Proving the ground-state spin of a square-planar d⁶ complex as the crystal field varies

The cluster has seven orbitals and 10 electrons, with model parameters in eV:
- ion A: orbitals xz, yz, xy, z² and x²−y² at ε = −26.2, with x²−y² raised by 1; U = 6, J = 0.8
- ligand L: orbitals z² and x²−y² at ε = 0; no interaction
Each atom has Σ εᵢnᵢ + U Σ nᵢ↑nᵢ↓, plus Kanamori's (U − 5J/2)nᵢnⱼ − 2J Sᵢ·Sⱼ + J(c†ᵢ↑c†ᵢ↓cⱼ↓cⱼ↑ + h.c.) for each pair of its orbitals. The hopping −t Σσ (c†ᵢσ cⱼσ + h.c.) has t = 1.5 for A(z²)–L(z²); t = 2.55 for A(x²−y²)–L(x²−y²). Ligand orbitals are named after the d orbitals whose symmetry they share.

Let H(λ) be this Hamiltonian with λ eV added to the levels of A(z²) and A(x²−y²). E(S) is the finite model's lowest energy with 10 electrons and total spin S. Which spin is lowest at each point of 0 ≤ λ ≤ 1.5?

Lower bounds are rounded down, intervals where the spin is proved are rounded inwards, and those that contain a crossing outwards. Percentages come from the printed intervals.

Values on a grid prove nothing in between, but each E is a minimum of functions linear in λ, and so is concave. It therefore lies above the chord through any two lower bounds, between their points, and below the straight line ⟨H(λ)⟩ of any one trial state, whose slope is that state's occupation of the raised orbitals. The lower bounds below come from verified Cholesky factorizations (the numbers of multiplets are 196 for S = 0 and 210 for S = 1; 0.2 s in all), and the lines from the lowest state at each point, rounded upwards.

λ | E(0) ≥ | line above E(0) | E(1) ≥ | line above E(1) | other spins ≥
0 | −98.9685 | −98.9684 + 1.2368λ | −99.6207 | −99.6206 + 1.9144λ | −99.1777
0.9 | −97.9316 | −98.8956 + 1.0713λ | −97.9474 | −99.5718 + 1.8051λ | −96.9713
0.921 | −97.9091 | −98.8923 + 1.0676λ | −97.9095 | −99.5695 + 1.8026λ | −96.9209
1.5 | −97.3194 | −98.7747 + 0.9703λ | −96.8856 | −99.4875 + 1.7347λ | −95.5505

The lines above E(1) from λ = 0 and 0.9 meet at λ ≈ 0.44648, at a height of −98.7659. The nearest rival chord, under E(0), is at −98.4541 there and clears both ends too, so S = 1 on that whole interval. Between λ = 0 and 0.9, the chord under E(0) minus the line −99.6206 + 1.9144λ above E(1) goes from 0.6521 to −0.03396, which gives S = 1 from 0 up to 0.855. Between λ = 1.5 and 0.921, the chord under E(1) minus the line −98.7747 + 0.9703λ above E(0) goes from 0.43365 to −0.0284463, which gives S = 0 from 1.5 down to 0.957. The points were chosen one at a time, each near the middle of a long stretch that was still open. Using every interval's chords and the lines from its two ends, they decide this much:

point added | proved | share of the range left open
0 and 1.5 | S = 1 on (0, 0.81); S = 0 on (1, 1.5) | 13%
0.9 | S = 1 on (0, 0.9198); S = 0 on (0.9229, 1.5) | 0.21%
0.921 | S = 1 on (0, 0.92126); S = 0 on (0.92166, 1.5) | 0.027%

The triplet and the singlet cross somewhere in 0.92126 ≤ λ ≤ 0.92166. At λ = 0.921 their lines' slopes are 1.8026 and 1.0676, so raising λ favours the singlet.